Li²⁺ in a spherical cavity with a metal wall: local-energy bounds

In atomic units, H = −½∇² − 3/r + 6 − 0.25/(0.25 − r²) acts in the 3D continuum region r < 0.5, with ψ = 0 at r = 0.5. The last two terms are the potentials of the charge that the nucleus and the electron induce on the grounded wall. Bound E, the second level with ℓ = 0, from both sides. Levels are counted within that sector.

Bounds are rounded outwards (lower ones down, upper ones up). Gaps come from the printed numbers.

Put r = ½x and write the radial function as f(x). On 0 < x < 1,
  Hf = [−(2x − 2x³)f″ − (4 − 4x²)f′ − (6 − 5x − 6x² + 6x³)f]/(x − x³).
The boundary condition is f(1) = 0. Any such f with one simple node and a bounded local energy e = Hf/f is the second eigenfunction of H − e, with eigenvalue 0, so E lies between the extremes of e. The node is put at x = 13/28. For e to stay finite, f needs f′(0) = −(3/2)f(0) (the cusp), f″(1) = −(7/4)f′(1) and f″(13/28) = −(56/13)f′(13/28).

The simplest choice is f = 26333242 − 39499863x − 148255588x² + 321952397x³ − 192595788x⁴ + 32065600x⁵ = (1 − x)(13 − 28x)(2025634 + 3350087x − 5201521x² + 1145200x³). Then e = (165210188 + 145117449x − 54337478x² − 31209126x³ + 6871200x⁴)/(2025634 + 5375721x − 1851434x² − 4056321x³ + 1145200x⁴), which is least near x = 0.48 and greatest at x = 1, so 57.8 ≤ E ≤ 87.8.

Degree 6 allows:
  f = (1 − x)(13 − 28x)(5746 + 9503x − 8924x² − 9375x³ + 6650x⁴) = 74698 − 112047x − 344747x² + 510093x³ + 220953x⁴ − 535150x⁵ + 186200x⁶,
  f′ = −112047 − 689494x + 1530279x² + 883812x³ − 2675750x⁴ + 1117200x⁵,
  f″ = −689494 + 3060558x + 2651436x² − 10703000x³ + 5586000x⁴,
  (x − x³)·Hf = 5182736x − 10733985x² − 18879847x³ + 44179779x⁴ + 2642025x⁵ − 37636790x⁶ + 12035182x⁷ + 4328100x⁸ − 1117200x⁹,
  e = (398672 + 830331x − 119257x² − 645394x³ − 56250x⁴ + 39900x⁵)/(5746 + 15249x + 579x² − 18299x³ − 2725x⁴ + 6650x⁵).
Expand both polynomials in x^j(1 − x)^(5 − j):
j | numerator | denominator | ratio
0 | 398672 | 5746 | 69.38
1 | 2823691 | 43979 | 64.21
2 | 7188787 | 119035 | 60.39
3 | 7965541 | 132392 | 60.17
4 | 3609875 | 52140 | 69.23
5 | 448002 | 7200 | 62.22
The denominators are positive, so f has no other zero and e is a weighted mean of the ratios. Rows 3 and 0, rounded outwards, prove 60.16 ≤ E ≤ 69.39. Subdivision sharpens that to 62.13 ≤ E ≤ 69.39, with e least near x = 0.44.

Degree 10 does better:
  f = (1 − x)(13 − 28x)(25688 + 42484x − 28246x² − 59275x³ + 11764x⁴ + 39417x⁵ − 8711x⁶ − 10911x⁷ + 3990x⁸) = 333944 − 500916x − 1389778x² + 1577063x³ + 1792319x⁴ − 1629603x⁵ − 1399948x⁶ + 1318984x⁷ + 255313x⁸ − 469098x⁹ + 111720x¹⁰,
  f′ = −500916 − 2779556x + 4731189x² + 7169276x³ − 8148015x⁴ − 8399688x⁵ + 9232888x⁶ + 2042504x⁷ − 4221882x⁸ + 1117200x⁹,
  f″ = −2779556 + 9462378x + 21507828x² − 32592060x³ − 41998440x⁴ + 55397328x⁵ + 14297528x⁶ − 33775056x⁷ + 10054800x⁸,
  (x − x³)·Hf = 21352552x − 32015424x² − 109790524x³ + 127423921x⁴ + 225828651x⁵ − 243959179x⁶ − 189805880x⁷ + 238604820x⁸ + 32591417x⁹ − 93835476x¹⁰ + 20790534x¹¹ + 3484908x¹² − 670320x¹³,
  e = (1642504 + 4359984x + 947372x² − 5866675x³ − 2635455x⁴ + 3465634x⁵ + 1147527x⁶ − 950016x⁷ − 65466x⁸ + 23940x⁹)/(25688 + 68172x + 14238x² − 87521x³ − 47511x⁴ + 51181x⁵ + 30706x⁶ − 19622x⁷ − 6921x⁸ + 3990x⁹).
Expand both polynomials in x^j(1 − x)^(9 − j):
j | numerator | denominator | ratio
0 | 1642504 | 25688 | 63.941
1 | 19142520 | 299364 | 63.944
2 | 94957388 | 1484382 | 63.971
3 | 260814817 | 4078753 | 63.945
4 | 433173915 | 6780681 | 63.884
5 | 447600638 | 7007869 | 63.871
6 | 286609473 | 4483654 | 63.923
7 | 110036202 | 1724239 | 63.817
8 | 23256306 | 364230 | 63.851
9 | 2069349 | 32400 | 63.869
Rows 7 and 2 prove 63.817 ≤ E ≤ 63.971. Subdivision sharpens that to 63.853 ≤ E ≤ 63.949, with e least near x = 0.88.

The next level in the sector is Δ ≈ 96.3 higher. Polynomials that share a numerical solution's node, near x = 0.4644, are fitted to flatten e about its energy. Checked exactly, they give:
degree | lower | upper | gap/Δ | seconds
7 | 63.1 | 64.6 | 0.016 | 0.01
9 | 63.877 | 63.921 | 4.6e-4 | 0.02
11 | 63.89971 | 63.90036 | 6.7e-6 | 0.03
13 | 63.9000416 | 63.9000488 | 7.5e-8 | 0.04

At E ≈ 63.90 the eigenfunction's series begins 1 − 1.5x − 4.16x² + 4.72x³ + 5.39x⁴ − 5.15x⁵, and f/333944 begins 1 − 1.5x − 4.16x² + 4.72x³ + 5.37x⁴ − 4.88x⁵. The printed f of degree 10 has ⟨r⟩ ≈ 0.2533, against 0.2533 for the eigenfunction (both uncertified). Its bounds are 0.0010 Δ apart, while its mean energy is only 5.5e-8 Δ below E (from unrounded values). With the node held at 13/28, the fit of degree 13 gives only 63.858 ≤ E ≤ 63.952, a gap of 9.8e-4 Δ.

Local-energy bounds on the lowest level at four values of ℓ:
ℓ | lower | upper
0 | 8.493 | 8.494
1 | 33.297 | 33.298
2 | 60.515 | 60.516
3 | 92.250 | 92.251
So E lies above the lowest levels of ℓ = 0, 1 and 2, and below every level of ℓ = 3.